Weighted clusters for the spin-1/2 Heisenberg model on an eight-coordinated tetragonal net, J = (1, −0.6, −0.5)

Spins 1/2 sit on an infinite eight-coordinated tetragonal net. Its 3D cell has four sites (A1 to A4), and A4(1,0,1) is A4 shifted by (1,0,1) cells. Each cell's 16 bonds form three symmetry classes:
class 1, J₁ = 1: A1–A4(1,0,1), A1–A4(0,−1,1), A2–A3, A2–A3(1,−1,0) (making chains)
class 2, J₂ = −0.6: A1–A2, A1–A2(1,0,0), A1–A2(0,−1,0), A1–A2(1,−1,0), A3–A4, A3–A4(−1,0,0), A3–A4(0,1,0), A3–A4(−1,1,0) (making sheets)
class 3, J₃ = −0.5: A1–A1(1,1,0), A2–A2(1,−1,0), A3–A3(1,−1,0), A4–A4(1,1,0) (making chains)
H = Σ J Sᵢ·Sⱼ counts each bond once, with ħ = 1. Bound the ground-state energy per site, e.

Bounds are rounded outwards (lower ones down, upper ones up). Unless stated otherwise, gaps and percentages come from the printed numbers.

Let c₁, c₂, c₃ be the means of ⟨S·S⟩ over each class. Then e = c₁ − 1.2 c₂ − 0.5 c₃. Adding angular momenta shows −c₂ ≥ −1/4 on a bond, −c₃ ≥ −1/4 on a bond and 2c₁ ≥ −1 on a two-arm star (A1, A4(1,0,1), A4(0,−1,1)). Multiplying by 1.2, 0.5 and 0.5 and summing gives e ≥ −0.9250.

Any state bounds e from above. These repeat a unit along the given cell vectors, perhaps with commuting or disjoint gates on top, so that interval arithmetic can evaluate them on the infinite lattice.
optimized unit | repeated by | e ≤
four unentangled spins | (1,0,0) (0,1,0) (0,0,1) | −0.675 + 10⁻⁶
four spins with 16 commuting gates exp(−iθSᶻSᶻ), one a bond, in local axes | (1,0,0) (0,1,0) (0,0,1) | −0.7363
two 12-site clusters | (2,0,0) (0,3,0) (0,0,1) | −0.7327
two 10-site clusters joined by three 4-site gates | (2,−1,0) (1,2,0) (0,0,1) | −0.7388

For Anderson's cluster bound, spread one cell's total couplings, 4 for c₁, −4.8 for c₂ and −2 for c₃, over the matching terms in a cluster, to make an operator W. Averaged over its symmetry copies, ⟨W⟩ = 4e in the ground state, so e ≥ λ/4 for its lowest eigenvalue λ. The weights can be tuned, and other terms added with weights that cancel over equivalent places, since neither changes that average. These are six of 50 clusters tried with tuned weights, each the best trade-off of bound and simplicity in its size range, except V, picked as a weaker contrast:
I, a class-2 bond with four of its 13 neighbours: A1, A2, A2(1,−1,0), A3(1,−1,0), A3, A1(−1,1,0)
II, A1 with six of its eight neighbours and one further site: A1, A4(1,0,1), A4(0,−1,1), A3(1,−1,1), A1(1,1,0), A1(−1,−1,0), A2, A2(1,−1,0)
III, A1 with its eight neighbours and two further sites: A1, A2, A2(1,−1,0), A3(1,−1,0), A4(1,0,1), A4(0,−1,1), A3(1,−1,1), A1(1,1,0), A1(−1,−1,0), A2(1,0,0), A2(0,−1,0)
IV, a triangle with nine of its 15 neighbours and one further site: A1, A1(1,1,0), A4(1,0,1), A2(1,0,0), A3(1,0,1), A3(2,−1,1), A2(1,0,1), A4(0,−1,1), A4(2,1,1), A1(−1,−1,0), A1(2,2,0), A2(0,−1,0), A2(2,1,0)
V, A1 with its eight neighbours and four further sites: A1, A2, A2(1,−1,0), A3(1,−1,0), A4(1,0,1), A4(0,−1,1), A3(1,−1,1), A1(1,1,0), A1(−1,−1,0), A2(1,0,0), A2(0,−1,0), A3(2,0,1), A3(0,−2,1)
VI, A1 with its eight neighbours and seven further sites: A1, A2, A2(1,−1,0), A3(1,−1,0), A4(1,0,1), A4(0,−1,1), A1(1,1,0), A1(−1,−1,0), A2(1,0,0), A2(0,−1,0), A3, A3(2,−2,0), A1(1,0,0), A1(−1,0,0), A1(0,1,0), A1(0,−1,0)

The table has certified lower bounds on e, with the number of free weights in brackets. The gap is from a row's best bound to the best trial state's energy, relative to that energy's magnitude, 0.7388.
cluster | sites | bonds by class | equal weights | tuned weights | added pair terms | added four-site terms | gap | seconds
I | 6 | 3+3+2 | −0.8513 | −0.8352 (5) | −0.8319 (7) | −0.8319 (14) | 13% | 0.1
II | 8 | 4+4+4 | −0.8382 | −0.8104 (4) | none free | none free | 9.7% | 0.4
III | 11 | 6+8+4 | −0.8339 | −0.7927 (7) | −0.7923 (10) | −0.7920 (30) | 7.2% | 2
IV | 13 | 8+8+6 | −0.8255 | −0.7887 (9) | −0.7874 (15) | not run | 6.6% | 2
V | 13 | 6+10+4 | −0.8350 | −0.7927 (8) | −0.7922 (16) | not run | 7.2% | 3
VI | 16 | 8+14+8 | −0.8224 | −0.7820 (11) | −0.7775 (24) | not run | 5.2% | 29
On VI, tuned weights close 48% of the gap from −0.8224 and added pair terms 5.4%.

Number the sites of VI from 1 to 16. Each row's terms share its weight evenly.
for | terms | equal weight | mean in a ground state of that W | tuned weight
c₁ | 1–5, 1–6 | 1 | −0.362 | 1.813
c₁ | 2–4, 3–4 | 1 | −0.393 | 0.895
c₁ | 2–11, 3–12 | 1 | −0.483 | 1.051
c₁ | 5–7, 6–8 | 1 | −0.542 | 0.241
c₂ | 1–2, 1–3 | −24/35 | 0.182 | −2.855
c₂ | 1–9, 1–10 | −24/35 | 0.224 | −1.344
c₂ | 2–14, 2–15, 3–13, 3–16 | −48/35 | 0.213 | −1.299
c₂ | 7–9, 8–10 | −24/35 | 0.209 | 0.482
c₂ | 9–13, 9–15, 10–14, 10–16 | −48/35 | 0.246 | 0.216
c₃ | 1–7, 1–8 | −0.5 | 0.233 | −1.289
c₃ | 2–3 | −0.25 | 0.209 | −1.735
c₃ | 4–11, 4–12 | −0.5 | 0.237 | 0.687
c₃ | 5–6 | −0.25 | 0.187 | 0.197
c₃ | 13–16, 14–15 | −0.5 | 0.250 | 0.14
Equal weights let c₁ be −0.542 on 5–7 but −0.362 on the equivalent 1–5. Tuning gives these two terms the weights 0.12 and 0.91, and both means become −0.396 in a mixture of the tuned W's lowest states. For total Sᶻ = 1, 2, 3, 4, 5, W's lowest levels are −3.1279, −3.1279, −3.1279, −3.1278, −2.9063, and no other sector goes below the least of them. With these rounded weights, interval Cholesky factorization proves W ≥ −3.1279, so e ≥ −0.7820.

That optimum still tells apart operators that the lattice makes equivalent. Added terms equalize the sets (a) and (b) in turn, each the best of up to four tried, using four of the 13 further free weights.
set | added terms | mean just before its turn | weight
(a) | S·S on 1–13, 1–14, 1–15, 1–16 | 0.205 | −0.58
(a) | S·S on 2–9, 2–10, 3–9, 3–10 | 0.214 | 0.06
(a) | S·S on 7–13, 7–15, 8–14, 8–16 | 0.229 | 0.52
(b) | S·S on 2–5, 2–6, 3–5, 3–6 | −0.253 | 0.48
(b) | S·S on 4–13, 4–14, 4–15, 4–16 | −0.252 | −0.22
(b) | S·S on 11–14, 11–15, 12–13, 12–16 | −0.295 | −0.26
The 14 earlier weights are now 1.76, 0.93, 1.1, 0.21, −1.75, −1.41, −2.43, 0.45, 0.34, −1.55, −1.52, 0.57, 0.3, 0.2. With this rounding, W ≥ −3.1127, so e ≥ −0.7782, a gain of 0.0038. With unrounded weights, the two steps bring 70% and 30% of the gain. The table's −0.7775 comes from a separate certificate, with all 24 free weights tuned to seven decimals.

The best lower bound is the table's entry for VI with added pair terms, whose certificate isn't printed. So −0.7775 ≤ e ≤ −0.7388, which is 0.0638 to 0.1025 below the unentangled state's −0.675. Quantum Monte Carlo on 1600 sites at temperature 1/40 gives an uncertified −0.7435 ± 0.0002, 88% of the way from the lower bound to the upper.
uncertified mean | optimum of cluster VI | best trial state | difference × coefficient in e
c₁ | −0.3913 | −0.3592 | 0.0321
c₂ | 0.2220 | 0.2176 | 0.0053
c₃ | 0.2398 | 0.2371 | 0.0014
The last column adds up to 0.0388, which differs from cluster VI's gap of 0.0387 owing to rounding.

Retuning cluster IV, without added terms, at other values of J₂ gives these bounds, beside its uncertified means:
J₂ | e ≥ | c₁ | c₂ | c₃
−1.2 | −1.0726 | −0.37 | 0.24 | 0.24
−1 | −0.9765 | −0.38 | 0.24 | 0.24
−0.8 | −0.8817 | −0.39 | 0.24 | 0.24
−0.4 | −0.6991 | −0.41 | 0.22 | 0.23
−0.2 | −0.6170 | −0.43 | 0.19 | 0.23
0.2 | −0.6381 | −0.42 | −0.27 | 0.23
Used as a trial state at another J₂, the original ground state has energy e + (2c₂)(J₂ + 0.6), which can't be below that row's bound. Since e ≤ −0.7388, J₂ = −0.2 gives c₂ ≥ (−0.6170 + 0.7388)/0.8 ≥ 0.152.